Entropy of a four-state model with anisotropic exclusions on the square lattice

Each site of the infinite square lattice is in one of the states a, b, c, d. Neighbours along x may not form the pair cd, and neighbours along y may not form the pairs aa, ab, bd or dd, in either order. All allowed configurations have weight 1. Bound κ = lim Z^(1/N), where Z sums these weights on a rectangle of N sites with free boundaries. The entropy per site is ln κ.

Bounds are rounded outwards (lower ones down, upper ones up). Gaps and percentages come from the printed numbers.

Let λₙ and μₙ be the growth factors of Z per row on an open strip and on a cylinder, with rows of n sites along x. Building Z column by column instead uses a matrix S that is symmetric, because the weights are mirror symmetric. Rayleigh's principle for S, with half of a strip as trial vector, gives κ^(n−m) ≥ λₙ/λₘ for odd m < n, and tr Sⁿ gives κⁿ ≤ μₙ for even n (Calkin–Wilf).

Each growth factor is the top eigenvalue of a transfer matrix T. Rows equivalent under spatial symmetry form one class. Entry (i, j) sums the weights of all rows of class j that can follow one of class i. Rows that are forbidden, or that nothing can follow, are left out.

Strip of 1, on a, b, c, d: T = [0 0 1 1; 0 1 1 0; 1 1 1 1; 1 0 1 0] has the characteristic factor x² − 2x − 2, so λ₁ = 1 + √3 ≈ 2.7321.
Strip of 2, on aa, ab, ac, ad, bb, bc, bd, cc, dd: T = [0 0 0 0 0 0 0 1 1; 0 0 0 0 0 1 1 1 0; 0 0 1 1 0 1 1 1 1; 0 0 1 1 0 0 0 1 0; 0 0 0 0 1 2 0 1 0; 0 1 1 0 1 2 1 1 0; 0 1 1 0 0 1 0 1 0; 1 2 2 2 1 2 2 1 1; 1 0 2 0 0 0 0 1 0] has the characteristic factor x⁵ − 7x⁴ + 30x² − 4x − 8, so λ₂ ≈ 6.2547. Closing it changes nothing, so μ₂ = λ₂.
Cylinder of 3, on aaa, aab, aac, aad, abb, abc, abd, acc, add, bbb, bbc, bbd, bcc, bdd, ccc, ddd: T = [0 0 0 0 0 0 0 0 0 0 0 0 0 0 1 1; 0 0 0 0 0 0 0 0 0 0 0 0 1 1 1 0; 0 0 0 0 0 0 0 1 1 0 0 0 1 1 1 1; 0 0 0 0 0 0 0 1 1 0 0 0 0 0 1 0; 0 0 0 0 0 0 0 0 0 0 1 1 2 0 1 0; 0 0 0 0 0 1 1 1 0 0 1 1 2 1 1 0; 0 0 0 0 0 1 1 1 0 0 0 0 1 0 1 0; 0 0 1 1 0 2 2 2 2 0 1 1 2 2 1 1; 0 0 1 1 0 0 0 2 0 0 0 0 0 0 1 0; 0 0 0 0 0 0 0 0 0 1 3 0 3 0 1 0; 0 0 0 0 1 2 0 1 0 1 3 1 3 0 1 0; 0 0 0 0 1 2 0 1 0 0 1 0 2 0 1 0; 0 1 1 0 2 4 2 2 0 1 3 2 3 1 1 0; 0 1 1 0 0 2 0 2 0 0 0 0 1 0 1 0; 1 3 3 3 3 6 6 3 3 1 3 3 3 3 1 1; 1 0 3 0 0 0 0 3 0 0 0 0 0 0 1 0] maps (4, 6, 9, 5, 10, 14, 8, 20, 7, 15, 20, 13, 28, 11, 43, 10) to (53, 82, 119, 70, 132, 185, 113, 276, 97, 202, 273, 177, 386, 154, 591, 134), so 132/10 ≤ μ₃ ≤ 113/8. Numerically, μ₃ ≈ 13.673.

Each eigenvalue lies between a Rayleigh quotient and the largest ratio (Tv)ᵢ/vᵢ of a positive vector (Collatz–Wielandt), and what follows uses those enclosures unrounded, or the exact values. The table takes the best m, and gives the least gap so far in ln κ over the entropy, Δ ≈ 0.863 per site. The time at n = 5 includes finding μ₅.
n | m | κ ≥ | κ ≤ | gap/Δ | time
2 | 1 | 2.2893 | 2.5010 | 10% | <0.01 s
3 | 1 | 2.3298 | – | 8.2% | <0.01 s
4 | 3 | 2.3666 | 2.3762 | 0.47% | <0.01 s
5 | 3 | 2.3679 | – | 0.41% | 0.02 s
6 | 5 | 2.36927 | 2.36995 | 0.033% | 0.07 s
7 | 5 | 2.36932 | – | 0.031% | 0.09 s
8 | 7 | 2.369379 | 2.369444 | 0.0032% | 1 s
9 | 7 | 2.369381 | – | 0.0031% | 2 s

Parity matters here: λ₃/λ₂ = 2.3711 exceeds κ. Strips and cylinders with rows along y give 2.3620 ≤ κ ≤ 2.3715 up to n = 6.

Altogether 2.369381 ≤ κ ≤ 2.369444, so 0.862628 ≤ ln κ ≤ 0.862656. Averaging each interaction independently, like Pauling, gives κ ≈ 4 × 7/8 × 5/8 = 2.1875, whose logarithm lies 9.3% of Δ below the lower bound.